Consistent marginals for the spin-(3/2, 1) Ising bond-alternating chain with single-ion anisotropy and a field along z

Each cell n ∈ ℤ has spins aₙ and bₙ of lengths 3/2 and 1 (ħ = 1), and

H = Σₙ [−aˣₙbˣₙ − 1.5 (bˣₙaˣₙ₊₁ + aᶻₙ + bᶻₙ) − 0.25 [(aᶻₙ)² + (bᶻₙ)²]].

Bound the ground-state energy per cell, e, by requiring a cluster's density matrix to look translation invariant.

Gaps and percentages come from the printed, rounded numbers, unless stated otherwise.

On the consecutive sites a₁, b₁, a₂, b₂ (written a₁…b₂), sharing each term equally among its copies gives

K = −(1/2) (aˣ₁bˣ₁ + aˣ₂bˣ₂) − (3/2) bˣ₁aˣ₂ − (1/8) [(aᶻ₁)² + (aᶻ₂)² + (bᶻ₁)² + (bᶻ₂)²] − (3/4) (aᶻ₁ + aᶻ₂ + bᶻ₁ + bᶻ₂),

whose translates add up to H. The sectors of K begin at −5.5684 for even parity of the number of steps down from all spins up and −5.517 for odd. So e ≥ −5.569 (bounds are verified and rounded outwards). Averaged over translations, the true state has the same reduced density matrix (marginal) on a₁b₁ and a₂b₂, and minimizing ⟨K⟩ under that condition raises the bound to −5.253. To see what matters, each row below requires one more operator to have the same mean on all its copies in the cluster. Each was picked for its gain and simplicity, from up to 13 tried at that step.

operator | copies' means in the previous optimal density matrix | e ≥ | part of the full gain so far | lost if only this row is dropped (from unrounded values)
aᶻₙ(bˣₙ)² | 1.25, 0.49 | −5.334 | 74% | 5%
(bᶻₙ)² | 0.70, 0.85 | −5.299 | 85% | under 0.1%
(aᶻₙ)² | 1.81, 1.56 | −5.275 | 93% | 6%
(aˣₙ)²bᶻₙ | 0.75, 0.90 | −5.266 | 96% | under 0.1%
(aᶻₙ)²(bᶻₙ)² | 1.181, 1.198 | −5.264 | 97% | under 0.1%
(aᶻₙ)²(bˣₙ)² | 1.216, 1.253 | −5.262 | 97% | 3%
bᶻₙ | 0.587, 0.612 | −5.256 | 99% | 2%

The multipliers of these conditions add terms that cancel between translates. Rounded, they give the certificate

K′ = −0.5 aˣ₁bˣ₁ − 0.5 aˣ₂bˣ₂ − 1.5 bˣ₁aˣ₂ + 0.4 (aᶻ₁)² − 0.65 (aᶻ₂)² − 0.1 (bᶻ₁)² − 0.15 (bᶻ₂)² − 0.75 aᶻ₁ − 0.75 aᶻ₂ − 1.3 bᶻ₁ − 0.2 bᶻ₂ + 0.5 aᶻ₁(bˣ₁)² − 0.5 aᶻ₂(bˣ₂)² − 0.1 (aᶻ₁)²(bᶻ₁)² + 0.1 (aᶻ₂)²(bᶻ₂)² − 0.4 (aᶻ₁)²(bˣ₁)² + 0.4 (aᶻ₂)²(bˣ₂)².

The multiplier of (aˣₙ)²bᶻₙ rounds to zero. The sectors of K′ begin at −5.256 for even parity and −5.238 for odd. So e ≥ −5.256. The full −5.253 uses all the conditions, in a separate certificate.

Matrix-product states of bond dimension χ give e ≤ −5.221 (χ = 2 to 32). The best product state found has −5.1874, so the correlation energy is about 0.0336. The table's three lower bounds impose no condition, equal means for the terms of H, and equal marginals. The gap from the third to −5.221 is given relative to the correlation energy.

best cluster tried of each length | states | no condition | terms of H | marginals | gap | time
b₁a₂b₂ | 36 | −5.314 | −5.301 | −5.301 | 238% | 0.03 s
a₁…b₂ | 144 | −5.569 | −5.256 | −5.253 | 95% | 0.09 s
b₁…b₃ | 432 | −5.293 | −5.239 | −5.237 | 48% | 2 s

Hence −5.237 ≤ e ≤ −5.221. The lower bound comes from the marginals on b₁…b₃, by a separate certificate that is not printed. On b₁…b₃, operators outside H close 11% of the gap left at −5.239.

uncertified mean (a selection) | optimum on 4 spins | on 5 | trial state
aˣₙbˣₙ | 0.872 | 0.897 | 0.938
bˣₙaˣₙ₊₁ | 0.893 | 0.913 | 0.955
(aᶻₙ)² | 1.549 | 1.513 | 1.463
(bᶻₙ)² | 0.705 | 0.692 | 0.665
aᶻₙ | 1.060 | 1.038 | 1.006
bᶻₙ | 0.591 | 0.574 | 0.540
aᶻₙ(bˣₙ)² | 0.848 | 0.842 | 0.840
(aˣₙ)²bᶻₙ | 0.823 | 0.818 | 0.806

The optimum has entropy under 0.01 bits on a₁…b₂ but 1.04 on a₁b₁, a drop that no translation-invariant state can have. On b₁…b₃ the drop is 0.81 bits.

With coefficient g on O = aᶻₙ + bᶻₙ, equal marginals within b₁…b₃ and freshly optimized trial states with χ ≤ 16 give:

g | e ≥ | e ≤ | product state | gap | ⟨O⟩ at the optimum | in the trial state
−0.375 | −4.146414 | −4.146413 | −4.146241 | 0.58% | 0.383 | 0.383
−0.75 | −4.361536 | −4.361482 | −4.359312 | 2.5% | 0.764 | 0.763
−1.5 | −5.237 | −5.221 | −5.1874 | 48% | 1.612 | 1.546
−2.25 | −6.750 | −6.732 | −6.523 | 8.6% | 2.281 | 2.315
−3 | −8.5222 | −8.5176 | −8.3125 | 2.2% | 2.414 | 2.421